An electron in an island with two mirror planes and 9 facets

In nm, the crystal is cut out by z ≥ 0, y ≤ 4, x + y ≤ 7 and y + 2z ≤ 11, with their images under sign changes of x and y. Bound the lowest eigenvalue λ of the continuum −∇² with hard walls, and the confinement energy 38.1λ/m meV for an effective mass of m = 0.1 electron masses.

Bounds are rounded outwards (lower ones down, upper ones up). Gaps, percentages and energies in meV come from the printed bounds.

facet | copies | corners | area | distance from (0, 0, 5/2) | copies×area/distance
z = 0 | 1 | (−3, −4, 0), (3, −4, 0), (7, 0, 0), (3, 4, 0), (−3, 4, 0), (−7, 0, 0) | 80 | 5/2 | 32
y = 4 | 2 | (−3, 4, 0), (−3, 4, 7/2), (3, 4, 7/2), (3, 4, 0) | 21 | 4 | 21/2
x + y = 7 | 4 | (7, 0, 0), (3, 4, 0), (3, 4, 7/2), (7, 0, 11/2) | 18√2 | 7√2/2 | 144/7
y + 2z = 11 | 2 | (−7, 0, 11/2), (7, 0, 11/2), (3, 4, 7/2), (−3, 4, 7/2) | 20√5 | 6√5/5 | 100/3

The volume is 200/3 + 56 + 168 + 80 = 1112/3, and a ball of that volume has a lower level (Faber–Krahn), so λ ≥ 0.4970. A trial state that is constant on scaled copies of the surface gives λ ≤ π²Σ(area/distance)/(3×volume) ≈ π²×96.405/(3×370.67), at most 0.8557.

The section at height z has the area S = 80 for 0 ≤ z ≤ 7/2 and 66 + 32z − 8z² for 7/2 ≤ z ≤ 11/2. By Faber–Krahn in the plane it costs at least V = (2.4048255…)²π/S, so the lowest level of −f″ + Vf is a lower bound. With each slab's least V, integrate −f″ + Vf = 0.566f downwards from f(11/2) = 0:

down to z | largest S | V ≥ | −f′/f
5.25 | 13.50 | 1.34 | 4.06
5 | 26.00 | 0.698 | 2.04
4.75 | 37.50 | 0.484 | 1.33
4.5 | 48.00 | 0.378 | 0.964
4.25 | 57.50 | 0.315 | 0.725
4 | 66.00 | 0.275 | 0.552
3.75 | 73.50 | 0.247 | 0.414
3.5 | 80.00 | 0.227 | 0.297
3.25 | 80.00 | 0.227 | 0.197
3 | 80.00 | 0.227 | 0.107
2.75 | 80.00 | 0.227 | 0.021
2.5 | 80.00 | 0.227 | −0.064
2.25 | 80.00 | 0.227 | −0.152
2 | 80.00 | 0.227 | −0.247
1.75 | 80.00 | 0.227 | −0.354
1.5 | 80.00 | 0.227 | −0.483
1.25 | 80.00 | 0.227 | −0.647
1 | 80.00 | 0.227 | −0.874
0.75 | 80.00 | 0.227 | −1.23
0.5 | 80.00 | 0.227 | −1.91
0.25 | 80.00 | 0.227 | −3.83
0 | 80.00 | 0.227 | −109

With no node, λ ≥ 0.566. Among states even under x → −x and y → −y, Liu's Crouzeix–Raviart bound (9058 faces) puts the first two levels above 0.619 and 1.1. Given the second, Lehmann–Goerisch turns each Ritz upper bound into a lower one, here with polynomials on 53 tetrahedra:

degree | functions | lower | upper | gap/upper | time
2 | 61 | 0.647 | 0.705 | 8.2% | 20 ms
3 | 215 | 0.6811 | 0.6827 | 0.23% | 40 ms
4 | 522 | 0.68198 | 0.68215 | 0.025% | 60 ms
6 | 1807 | 0.682081 | 0.682096 | 0.0022% | 0.3 s

With 0.682081 ≤ λ ≤ 0.682096, the energy is 259.872 to 259.879 meV, of which Faber–Krahn proves 73% and the slices 83%. The lowest level that is odd under x → −x lies in [0.93854, 0.93878], by the same method, so it is 97.705 to 97.803 meV higher. The lowest level that is odd under y → −y lies in [1.2592, 1.2612], by the same method, so it is 219.87 to 220.65 meV higher.